CO₃²⁹⁺ as a zigzag: a lower bound from the local energy of a combination of Slater functions

An electron moves around these fixed nuclei, with positions (x, y, z) in bohr:
  1: charge 6 at (0.731, 0.251, 0)
  2: charge 8 at (0.356, −0.089, 0)
  3: charge 8 at (−0.144, 0.161, 0)
  4: charge 8 at (−0.519, −0.179, 0)
E is the ground-state energy. In atomic units, without the constant repulsion between the nuclei, H = −∇²/2 + V, where V is the sum over the nuclei of −(charge)/(distance from the nucleus). Write Δ for ∇².
A variational calculation with many Gaussians gives E ≈ −70.86 (computed). The task is to prove a lower bound without a basis set.

Terms that are alike share a coefficient, and are written as sums:
  Σ is over all the nuclei
  Σ_A is over nucleus 1
  Σ_C is over nucleus 3
  Σ_D is over nucleus 4
  Σ_K is over the pair (1, 2), 0.51 apart
  Σ_L is over the pair (3, 4), 0.51 apart
  Σ_M is over the pair (2, 3), 0.56 apart
Inside a sum, a is the electron's distance from the first nucleus and b from the second. So |∇a| = 1 and Δa = 2/a, and c = ∇a·∇b is the cosine of the angle between the directions to the two nuclei. Also r² = x² + y² + z².

For a positive function P, which may have cusps but no kink across a surface, the local energy of φ = P is
  W = Hφ/φ = V − ΔP/(2P).
For any state ψ, integration by parts gives ⟨ψ|H − W|ψ⟩ = ∫|∇ψ − ψ∇φ/φ|²/2 ≥ 0, so E ≥ inf W (Barta's inequality). If P is a linear combination of fixed functions, W ≥ a given bound is one linear constraint on the coefficients for each point, so the best bound comes from linear programs, and needs no integrals. Only a few constraints are active. Adding a multiple of f to P changes W at the rate ((V − W)f − Δf/2)/P. The sum of these rates, weighted by the active constraints' Lagrange multipliers, is the rate at which the best bound starts to change, so it gives the coefficient's sign. The exception is an f that outgrows P far away, as a negative coefficient would then make P negative. Limits are for ε → 0⁺. Where W diverges, the constraint is that its leading coefficient is not negative, and the rates are those of that coefficient. The rates use the printed coefficients. Multipliers and optimized values are only computed. The multipliers add up to 1, apart from those where W diverges, and negligible ones are left out. “Proved” means that P > 0 and W ≥ the bound were verified for all configurations by interval arithmetic on boxes, with 1/r as a coordinate far away, and with each pole bounded through its coefficient. Proved bounds are rounded down, and the gaps and their percentages come from the bounds and E as printed.

Far away, W tends to −k²/2 if P falls off as exp(−kr), so the bound can only approach E if k ≤ √(−2E) ≈ 11.9. Start with equal orbitals on all the nuclei, P = Σ(exp(−10a)). At a nucleus, W has a pole with coefficient 10/P minus the charge. For one nucleus of each kind:
  nucleus 1: P ≈ 1.006, coefficient 3.940
  nucleus 2: P ≈ 1.010, coefficient 1.901
  nucleus 3: P ≈ 1.010, coefficient 1.901
  nucleus 4: P ≈ 1.006, coefficient 1.940
No pole is negative, and E ≥ −94 is proved, which leaves a gap of 23 to the computed E. W is lowest at (0.1, 0.02, 0), 0.28 from nuclei 2 and 3, which is constraint (1).

Each new term comes from a scan of simple ones, with exponents and constants sized from the variational calculation. Every candidate in turn is added, with all the coefficients roughly optimized, and is set aside if that fails or makes them very large. One of the rest is picked by how close its bound comes to the computed E, with a penalty for a long formula. The other candidates shown are sampled afterwards, favouring those that gain, but leaving out any that beat it or nearly tie. Pairs of the candidates shown are tried too, though some may be skipped. A pair is kept only if it looks clearly better than those tried that include the term picked and have no tiny coefficient. The search also tries dropping a term that it added earlier. These tries are reported only when they are adopted.

Round 1. About 130 candidates are tried for a term βf, including these:
  f = Σ_M((a + b)² exp(−5a − 5b)), Δf = Σ_M((4(a + b)/a − 10(a + b)²/a + 4(a + b)/b − 10(a + b)²/b + 4(1 + c) − 40(1 + c)(a + b) + 50(1 + c)(a + b)²) exp(−5a − 5b)). It outgrows P far away, so β ≥ 0.
  f = Σ_M((a − b) exp(−10a)), Δf = Σ_M((2/a − 2/b − 40 + 20b/a + 100a − 100b + 20c) exp(−10a)).
  f = Σ_L((a − b)² exp(−5a − 5b)), Δf = Σ_L((4(a − b)/a − 10(a − b)²/a − 4(a − b)/b − 10(a − b)²/b + 4(1 − c) + 50(1 + c)(a − b)²) exp(−5a − 5b)).
  f = Σ_M(exp(−10a − 5b)), Δf = Σ_M((−20/a − 10/b + 125 + 100c) exp(−10a − 5b)).
  f = Σ_A(a² exp(−15a)), Δf = Σ_A((6 − 90a + 225a²) exp(−15a)).
  f = Σ_L(ab exp(−5a − 5b)), Δf = Σ_L((2a/b + 2b/a − 10a(2 + c) − 10b(2 + c) + 2c + 50ab(1 + c)) exp(−5a − 5b)). It outgrows P far away, so β ≥ 0.
With all the coefficients optimized again:
  f | rate at (1) | best β | bound
  Σ_M((a + b)² exp(−5a − 5b)) | 3.8 | 13 | −85.3
  Σ_M((a − b) exp(−10a)) | 9.9 | 0.19 | −91.4
  Σ_L((a − b)² exp(−5a − 5b)) | 0.046 | no gain (meaning under about 1% of what is left to gain)
  Σ_M(exp(−10a − 5b)) | 6.8 | 0.28 | −91.4
  Σ_A(a² exp(−15a)) | −0.0057 | no gain
  Σ_L(ab exp(−5a − 5b)) | 0.31 | 32 | −87.7
Keep Σ_M((a + b)² exp(−5a − 5b)), so that P = Σ(exp(−10a)) + β Σ_M((a + b)² exp(−5a − 5b)).
With β = 13, E ≥ −85.4 is proved, which leaves a gap of 15.
At the optimum, the active constraints are:
  (1) (−0.36, −0.03, 0), 0.22 from nucleus 4: multiplier 0.88
  (2) (−0.09, 0.12, 0), 0.068 from nucleus 3: multiplier 0.12

Round 2. About 130 candidates are tried for a term γf, including these:
  f = Σ_M((a − b)² exp(−5a − 5b)), Δf = Σ_M((4(a − b)/a − 10(a − b)²/a − 4(a − b)/b − 10(a − b)²/b + 4(1 − c) + 50(1 + c)(a − b)²) exp(−5a − 5b)).
  f = Σ_L((a + b) exp(−5a − 5b)), Δf = Σ_L((2/a + 2/b − 40 − 10a/b − 10b/a + 50a + 50b − 20c + 50ac + 50bc) exp(−5a − 5b)).
  f = Σ_L((b − a) exp(−10b)), Δf = Σ_L((−2/a + 2/b − 40 + 20a/b − 100a + 100b + 20c) exp(−10b)).
  f = Σ_D(a exp(−30a)), Δf = Σ_D((2/a − 120 + 900a) exp(−30a)).
With all the coefficients optimized again:
  f | rates at (1), (2) | weighted sum | best γ | bound
  Σ_M((a − b)² exp(−5a − 5b)) | −0.034, 0.71 | 0.055 | no gain
  Σ_L((a + b) exp(−5a − 5b)) | 4.5, −1.1 | 3.8 | 2.2 | −81.7
  Σ_L((b − a) exp(−10b)) | 8.3, −0.19 | 7.3 | 0.75 | −81.9
  Σ_D(a exp(−30a)) | −0.24, −0.000043 | −0.21 | −7.6 | −84.1
Keep Σ_L((a + b) exp(−5a − 5b)), so that P = Σ(exp(−10a)) + β Σ_M((a + b)² exp(−5a − 5b)) + γ Σ_L((a + b) exp(−5a − 5b)).
With γ = 2 and β = 6, E ≥ −81.8 is proved, which leaves a gap of 11.
At the optimum, the active constraints are:
  (1) (−0.017, 0.086, 0), 0.15 from nucleus 3: multiplier 0.95
  (2) (0.19, 0, 0), 0.19 from nucleus 2: multiplier 0.05

Round 3. About 120 candidates are tried for a term δf, including these:
  f = Σ_K(a exp(−10b)), Δf = Σ_K((2/a − 20a/b + 100a − 20c) exp(−10b)).
  f = Σ_C(a exp(−15a)), Δf = Σ_C((2/a − 60 + 225a) exp(−15a)).
  f = Σ_M(exp(−10a − 5b)).
  f = z² exp(−10√(0.03 + r²))/(0.03 + r²), Δf = (2/(0.03 + r²) − 70z²/((0.03 + r²)√(0.03 + r²)) − 14z²/(0.03 + r²)² + 100r²z²/(0.03 + r²)² + 50r²z²/((0.03 + r²)²√(0.03 + r²)) + 8r²z²/(0.03 + r²)³) exp(−10√(0.03 + r²)).
  f = exp(−15√(0.1 + r²)), Δf = (225r²/(0.1 + r²) + 15r²/((0.1 + r²)√(0.1 + r²)) − 45/√(0.1 + r²)) exp(−15√(0.1 + r²)).
  f = z² exp(−10√(0.1 + r²))/(0.1 + r²), Δf = (2/(0.1 + r²) − 70z²/((0.1 + r²)√(0.1 + r²)) − 14z²/(0.1 + r²)² + 100r²z²/(0.1 + r²)² + 50r²z²/((0.1 + r²)²√(0.1 + r²)) + 8r²z²/(0.1 + r²)³) exp(−10√(0.1 + r²)).
  f = Σ_L(ab exp(−5a − 5b)).
With all the coefficients optimized again:
  f | rates at (1), (2) | weighted sum | best δ | bound
  Σ_K(a exp(−10b)) | −0.95, 2.1 | −0.80 | no gain
  Σ_C(a exp(−15a)) | 1.2, −0.20 | 1.1 | 0.49 | −81.2
  Σ_M(exp(−10a − 5b)) | 0.61, 4.0 | 0.78 | 1.1 | −81.3
  z² exp(−10√(0.03 + r²))/(0.03 + r²) | −9.4, −3.8 | −9.1 | −0.21 | −80.8
  exp(−15√(0.1 + r²)) | 0.81, 0.29 | 0.78 | 1.4 | −81.2
  z² exp(−10√(0.1 + r²))/(0.1 + r²) | −0.86, −0.61 | −0.85 | −4.2 | −80.2
  Σ_L(ab exp(−5a − 5b)) | 0.0030, −0.012 | 0.0023 | no gain
Keep z² exp(−10√(0.1 + r²))/(0.1 + r²), so that P = Σ(exp(−10a)) + β Σ_M((a + b)² exp(−5a − 5b)) + γ Σ_L((a + b) exp(−5a − 5b)) + δz² exp(−10√(0.1 + r²))/(0.1 + r²).
With δ = −4, γ = 2 and β = 8, E ≥ −80.3 is proved, which leaves a gap of 9.4.

So far, P = Σ(exp(−10a)) + 8 Σ_M((a + b)² exp(−5a − 5b)) + 2 Σ_L((a + b) exp(−5a − 5b)) − 4z² exp(−10√(0.1 + r²))/(0.1 + r²)
gives E ≥ −80.3. The gap is 13% of the binding energy, −E.

The search went further, and tried other values of k. Those steps are left out, as each gained little or was not proved, but they did lead to a better bound. The best one proved is E ≥ −79.3, which leaves a gap of 8.4, and comes from
  P = Σ(exp(−9.5a)) + 5.3 Σ_M((a + b)² exp(−4.75a − 4.75b)) + 1.4 Σ_L((a + b) exp(−4.75a − 4.75b)) − 2z² exp(−9.5√(0.1 + r²))/(0.1 + r²) + Σ_M(exp(−7.5a − 7.5b)).